First hole band in a continuum model of twisted bilayer MoTe₂ at 2°

Take a moiré period of 10.1 nm and a mass of 0.6 mₑ, rounded so that a wave p = (h, j), in reciprocal vectors 60° apart, costs 33|p|² = 33(h² + hj + j²) meV. Summing over g = (1, 0), (−1, 1), (0, −1), and with illustrative couplings, one valley's holes see −30 Σ cos(g·r + 128°) in layer 1 and −30 Σ cos(g·r − 128°) in layer 2. Tunnelling out of layer 2 multiplies by −6 Σ exp(iq·r), over q = (−1/3, −1/3), (2/3, −1/3), (−1/3, 2/3). Bloch vector k has p = k + G + K in layer 1 and k + G − K in layer 2, with K = (1/3, 1/3). G is any reciprocal vector. With bands E₁(k) ≤ E₂(k) ≤ …, bound the first one's width W and the gap Δ = min E₂ − max E₁, and test whether the band is topological.

Bounds not marked as approximate are rounded outwards (lower ones down, upper ones up), scaled squared distances up and margins down. Percentages and bounds on W and Δ come from the printed numbers.

The potential is at least −89.2 and the tunnelling at most 18 in norm, so H ≥ 33|p|² − 107.2. Using that on the waves beyond a cutoff, in the Schur complement, gives a lower matrix to set against Ritz's. At Γ and ±K, combine each wave with its turns by 120°, which takes (1, 0) to (−1, 1), and by 240°, weighted by 1, ωᵐ and ω²ᵐ, with ω = exp(2πi/3). H conserves this rotation index m, and the waves with |p|² ≤ 1/3 give these small matrices:

k | m | layer: diagonal entry | size of coupling | lowest level ≤ | with more waves
Γ | 0 | 1: 11 − 30 cos 128° ≈ 29.470; 2: 11 − 30 cos 128° ≈ 29.470 | 12 | 17.470 | [0.992, 0.993]
Γ | 1 | 1: 11 − 30 cos 248° ≈ 22.2382; 2: 11 − 30 cos 248° ≈ 22.2382 | 6 | 16.239 | [−2.916, −2.915]
Γ | 2 | 1: 11 − 30 cos 8° ≈ −18.708; 2: 11 − 30 cos 8° ≈ −18.708 | 6 | −24.708 | [−40.628, −40.627]
K | 0 | 1: 11 − 30 cos 128° ≈ 29.470; 2: 0 | 6√3 | −3.296 | [−39.964, −39.963]
K | 1 | 1: 11 − 30 cos 8° ≈ −18.708 | – | −18.708 | [−39.663, −39.662]
K | 2 | 1: 11 − 30 cos 248° ≈ 22.2382 | – | 22.239 | [−0.152, −0.151]

Inversion with the layers swapped gives −K the levels of K, with the same m. In the whole zone |k| ≤ 1/√3, and one lower matrix serves for all levels below −37 if the omitted waves lie higher:

waves | omitted waves at least | upper − lower for E₁ and E₂ at the corners
24 | 33(√(13/3) − 1/√3)² − 107.2 ≈ −33 | up to about 146
42 | 33(√(19/3) − 1/√3)² − 107.2 ≈ 17 | up to about 2.0
72 | 33(√(31/3) − 1/√3)² − 107.2 ≈ 122 | up to about 0.039
108 | 33(√(49/3) − 1/√3)² − 107.2 ≈ 289 | up to about 0.00036

The symmetry k → −k, the rotations and a mirror with complex conjugation leave 1/12 of the zone, a triangle with corners Γ = (0, 0), M = (1/2, 0) and K = (1/3, 1/3). Cut it into cells, and let μ ≤ E₁ be the lower matrix's least eigenvalue. For any point c, μ − 33|k − c|² is concave in k, so its least value at the corners bounds the whole cell. With rounded entries, four triangles give E₁ ≥ −41.144:

corners | μ there | c | 33 × squared distance to c | least difference
Γ, (1/4, 0), (1/12, 1/12) | −40.628, −40.456, −40.570 | (0.11, 0) | 0.400, 0.647, 0.180 | −41.103
(1/12, 1/12), (1/4, 0), (1/6, 1/6) | −40.570, −40.456, −40.400 | (0.15, 0.08) | 0.140, 0.278, 0.305 | −40.734
(1/6, 1/6), M, K | −40.400, −40.139, −39.964 | (0.32, 0.16) | 0.744, 0.964, 1.074 | −41.144
(1/4, 0), M, (1/6, 1/6) | −40.456, −40.139, −40.400 | (0.32, 0.08) | 0.558, 0.806, 0.586 | −41.014

From above, freeze each cell's lowest state at its centre. Its energy is convex in k, so the corners prove E₁ ≤ −39.000, as the two worst cells each keep the better bound that the same test gave on a larger cell, from which they were cut:

corners | frozen state's energy there | bound kept from a larger cell
Γ, (1/4, 0), (1/6, 1/6) | −39.717, −40.174, −39.906 | –
(1/6, 1/6), (1/3, 1/12), K | −39.876, −39.964, −38.895 | −39.000 on (1/6, 1/6), M, K
(1/4, 0), M, (1/6, 1/6) | −40.165, −39.077, −39.898 | –
(1/3, 1/12), M, K | −39.913, −39.625, −38.967 | −39.000 on (1/6, 1/6), M, K

E₂ is bounded from below like E₁, after adding to the lower matrix a large multiple of the projector on the centre's lowest state, which has rank one. Conversely, E₁ ≤ −40.62763 at Γ, E₁ ≥ −39.96381 at K and E₂ ≤ −39.66269 at K, so Δ ≤ 0.30112 and W ≥ 0.66382. The slack is the distance to that, as a share of it. Now bisect the worst cell repeatedly, each half keeping its parent's bound if that is better. Here the corner values and distances aren't rounded.

triangles, at most | min E₁ ≥ | max E₁ ≤ | min E₂ ≥ | W ≤ | slack | time
4 | −41.102 | −39.000 | −40.322 | 2.102 | 217% | 0.2 s
16 | −40.657 | −39.845 | −39.699 | 0.812 | 22% | 0.9 s
64 | −40.62766 | −39.96331 | −39.66278 | 0.66435 | 0.080% | 4.0 s

So 0.66382 ≤ W ≤ 0.66435 and 0.30053 ≤ Δ ≤ 0.30112 meV. The band is isolated, with Δ/W ≥ 0.45, and has m = 2, 0 and 0 at Γ, K and −K. Up to sign, their sum is the Chern number modulo 3, so it isn't zero.

As the phase varies from its 128°, these are the lowest state's m and the least margin by which it lies below the next:

phase | Γ | K | −K
10° | 0, by 31 | 0, by 31 | 0, by 31
40° | 0, by 30 | 0, by 30 | 0, by 30
70° | 2, by 2.6 | 0, by 4.9 | 0, by 4.9
100° | 2, by 1.9 | 0, by 0.42 | 0, by 0.42
130° | 2, by 2.0 | 0, by 0.30 | 0, by 0.30
160° | 2, by 3.4 | 0, by 1.0 | 0, by 1.0

So bands 1 and 2 touch at Γ between 40 and 70°.